Bosons with three-body repulsion on the Laves graph at filling 2

Each site of the infinite Laves graph (the cubic (10,3)-a net) holds any number of bosons, n = b†b. A site has 3 neighbours.
H = −Σ_⟨ij⟩ K_ij + Σ u_i, with K_ij = b_i†b_j + h.c. and u = −4n(n − 1) + (40/3)n(n − 1)(n − 2).
Bound e, the lowest energy per site at mean density ⟨n⟩ = 2.

Bounds and percentage ranges are rounded outwards (lower ends down, upper ends up). Gaps and other percentages come from the printed numbers.

Anderson's bound writes H as a sum of overlapping cluster Hamiltonians h, each at least its lowest level. Single bonds need no chemical potential here. Each h conserves N = Σ n, so small N can be diagonalized (levels at or near the minimum are rounded down, to certified floors). For the tail of large N, h is bounded by a sum of one-site floors, since ±K_ij ≤ n_i + n_j.
A bond has h = −K₁₂ + (1/3)(u₁ + u₂). On |2, 2⟩, |3, 1⟩, |4, 0⟩ (symmetrized) it is [−16/3, −2√3, 0; −2√3, 56/3, −2; 0, −2, 272/3]. For N = 0…4 the lowest levels are 0, −1, −3.737, −4.795, −5.8242. For whole n the floor is (40/9)n³ − (44/3)n² + (83/9)n ≥ 20n − 134/3 on each end, so h ≥ 20N − 268/3, which is at least 10.6666 from N = 5 on. So e ≥ 3/2 × (−5.8242) ≥ −8.737.

Trial states bound e from above. The best Gutzwiller product of one-site states that was found has n = 2. On-site energy −8 and hopping 0 give e ≤ −8.000. Products of clusters of 2 sites, holding 1/3 of the bonds, give −8.083. Those of 4 sites, holding 1/2 of the bonds, give −8.124. A pair gas starts from n = 2 everywhere, with energy −8. Exciting a bond to (|3, 1⟩ + |1, 3⟩)/√2 costs Δ = 72, with matrix element τ = 2√3. Let ψ be the square root of a distribution that excites disjoint bonds with weight y² each, y = 0.048. As ψ ≥ 0 and no off-diagonal element of H is positive, other hops can be dropped, and a bond that is excited with probability w adds at most w(Δ − 2τ/y). The monomer–dimer recursion gives w ≥ 0.002277. With 3/2 bonds per site that adds at most −0.247, so e ≤ −8.247.

In the table, a cluster's bonds first have equal weights within a class, each with its share of its ends. Then each u, n and bond gets its own weight. The chemical potential is optimized for every entry. Sectors up to the listed N are certified one by one, on symmetric states, which hold the lowest level by Perron–Frobenius. A star is all the bonds at one site. A double star is a bond and every bond that touches it. Gaps from the reweighted bounds to −8.247 are relative to T = 0.493, the size of the retained hopping energy in the pair gas.
clusters | sites | N ≤ | states in the largest sector | e ≥ (equal) | e ≥ (reweighted) | gap | seconds
bonds | 2 | 24 | 13 | −8.737 | −8.737 | 99% | 0.05
stars | 4 | 12 | 102 | −8.379 | −8.288 | 8.3% | 0.2
double stars | 6 | 17 | 4158 | −8.352 | −8.268 | 4.3% | 3

Once averaged over the lattice's symmetries, a state has the same ⟨n⟩, ⟨u⟩ and ⟨K⟩ throughout each class, and reweighting exploits that. The optimum of the equally weighted double stars has these uncertified averages:
part | averages | its best share of the class's u or K
α: 2 sites of degree 3 | ⟨n⟩ = 2.00, ⟨u⟩ = −7.55 | 0.95
β: 4 sites of degree 1 | ⟨n⟩ = 2.00, ⟨u⟩ = −7.80 | 0.05
1 bond α–α | ⟨K⟩ = 0.34 | 0.35
4 bonds α–β | ⟨K⟩ = 0.50 | 0.65
After reweighting, ⟨u⟩ = −7.71 on sites and ⟨K⟩ = 0.37 on bonds. Leaving the weights of n, of u or of the bonds unoptimized gives −8.301, −8.343 or −8.293. With all weights free, also making equivalent sites agree on every P(n) up to n = 5 adds nothing visible. At the reweighted optimum (−8.268) the 6-site cluster has N = 12. Thus −8.268 ≤ e ≤ −8.247, and the Gutzwiller bound is too high by 50% to 55% of T.

With the hopping scaled by s, using reweighted double stars (the Gutzwiller bound stays at −8):
s | e ≥
1/4 | −8.016
1/2 | −8.065
3/4 | −8.148
5/4 | −8.426
3/2 | −8.625
2 | −9.156
As e is concave in s, the true hopping energy at s = 1 is at least (−8.426 + 8.247)/0.25 = −0.716 and at most (−8.247 + 8.148)/0.25 = −0.396.